Consistent marginals for a spin-½ chain with XXZ, ZXX, ZXZ and ZZ terms

Each site n ∈ ℤ has a spin ½, with Pauli matrices Xₙ, Yₙ, Zₙ, and

H = Σₙ [XₙXₙ₊₁Zₙ₊₂ + ZₙXₙ₊₁Xₙ₊₂ + ZₙXₙ₊₁Zₙ₊₂ + ZₙZₙ₊₁].

Bound the ground-state energy per site, e, by requiring a cluster's density matrix to look translation invariant.

Gaps and percentages come from the printed, rounded numbers, unless stated otherwise.

On sites 1…4, sharing each term equally among its copies gives

K = (1/2) (X₁X₂Z₃ + X₂X₃Z₄ + Z₁X₂X₃ + Z₂X₃X₄ + Z₁X₂Z₃ + Z₂X₃Z₄) + (1/3) (Z₁Z₂ + Z₂Z₃ + Z₃Z₄),

whose translates add up to H. The lowest of the 16 levels of K is −2.1267. So e ≥ −2.127 (bounds are verified and rounded outwards). Averaged over translations, the true state has the same reduced density matrix (marginal) on sites 1, 2, 3 and on 2, 3, 4, and minimizing ⟨K⟩ under that condition raises the bound to −1.857. To see what matters, each row below requires one more operator to have the same mean on all its copies in the cluster. Each was picked for its gain and simplicity, from up to 13 tried at that step.

operator | copies' means in the previous optimal density matrix | e ≥ | part of the full gain so far | lost if only this row is dropped (from unrounded values)
ZₙXₙ₊₁ | −0.19, 0.27, 0.50 | −2.050 | 29% | 10%
XₙZₙ₊₁ | 0.53, −0.12, −0.21 | −1.975 | 56% | 10%
XₙXₙ₊₁Zₙ₊₂ | −0.78, −0.34 | −1.948 | 66% | 12%
Xₙ | 0.17, −0.07, −0.15, 0.02 | −1.936 | 71% | 13%
ZₙZₙ₊₁Xₙ₊₂ | −0.30, −0.07 | −1.922 | 76% | 4%
ZₙXₙ₊₁Xₙ₊₂ | −0.37, −0.75 | −1.898 | 85% | 12%
XₙZₙ₊₁Zₙ₊₂ | 0.01, −0.15 | −1.888 | 89% | 4%

The multipliers of these conditions add terms that cancel between translates. Rounded, they give the certificate

K′ = 0.35 X₁X₂Z₃ + 0.65 X₂X₃Z₄ + 0.65 Z₁X₂X₃ + 0.35 Z₂X₃X₄ + 0.5 Z₁X₂Z₃ + 0.5 Z₂X₃Z₄ + 0.33 Z₁Z₂ + 0.34 Z₂Z₃ + 0.33 Z₃Z₄ − 0.16 Z₁X₂ + 0.07 Z₂X₃ + 0.09 Z₃X₄ + 0.09 X₁Z₂ + 0.07 X₂Z₃ − 0.16 X₃Z₄ + 0.09 X₁ − 0.09 X₂ − 0.09 X₃ + 0.09 X₄ − 0.13 Z₁Z₂X₃ + 0.13 Z₂Z₃X₄ + 0.13 X₁Z₂Z₃ − 0.13 X₂Z₃Z₄.

The lowest of the 16 levels of K′ is −1.8973. So e ≥ −1.898. The last row's −1.888 uses the multipliers before rounding, and the full −1.857 uses all the conditions, in separate certificates.

Matrix-product states of bond dimension χ give e ≤ −1.656 (χ = 2), −1.691 (χ = 4), −1.6988 (χ = 8) and −1.6990 (χ = 16 to 32). The best product state found has −1.2818, so the correlation energy is about 0.4172. The table's three lower bounds impose no condition, equal means for the terms of H, and equal marginals. The gap from the third to −1.6990 is given relative to the correlation energy.

cluster | states | no condition | terms of H | marginals | gap | time
1, 2, 3 | 8 | −2.450 | −2.450 | −2.437 | 177% | 0.02 s
1…4 | 16 | −2.127 | −2.080 | −1.857 | 38% | 0.4 s
1…5 | 32 | −1.978 | −1.863 | −1.747 | 12% | 0.04 s
1…6 | 64 | −1.904 | −1.795 | −1.725 | 6.2% | 0.2 s
1…7 | 128 | −1.868 | −1.757 | −1.7087 | 2.3% | 3 s

Hence −1.7087 ≤ e ≤ −1.6990. The lower bound comes from the marginals on sites 1…7, by a separate certificate that is not printed. On sites 1…7, operators outside H close 83% of the gap left at −1.757.

uncertified mean (a selection) | optimum on 4 spins | on 7 | trial state
XₙXₙ₊₁Zₙ₊₂ | −0.557 | −0.381 | −0.363
ZₙXₙ₊₁Xₙ₊₂ | −0.557 | −0.381 | −0.363
ZₙXₙ₊₁Zₙ₊₂ | −0.395 | −0.569 | −0.589
ZₙZₙ₊₁ | −0.347 | −0.377 | −0.384
ZₙXₙ₊₁ | 0.043 | 0.119 | 0.130
XₙZₙ₊₁ | 0.043 | 0.119 | 0.130
Xₙ | −0.042 | −0.113 | −0.140
ZₙZₙ₊₁Xₙ₊₂ | −0.078 | 0.022 | 0.065

The optimum has entropy 1.53 bits on sites 1…4 but 1.84 on 1, 2, 3, a drop that no translation-invariant state can have. On 1…7 the drop is 0.31 bits.

With coefficient g on O = ZₙZₙ₊₁, equal marginals within sites 1…6 and freshly optimized trial states with χ ≤ 16 give:

g | e ≥ | e ≤ | product state | gap | ⟨O⟩ at the optimum | in the trial state
0.25 | −1.542 | −1.500 | −1.112 | 11% | −0.109 | −0.130
0.5 | −1.580 | −1.545 | −1.157 | 9.0% | −0.188 | −0.226
1 | −1.725 | −1.6990 | −1.2818 | 6.2% | −0.402 | −0.384
1.5 | −1.961 | −1.927 | −1.641 | 12% | −0.533 | −0.528
2 | −2.249 | −2.229 | −2.113 | 17% | −0.611 | −0.683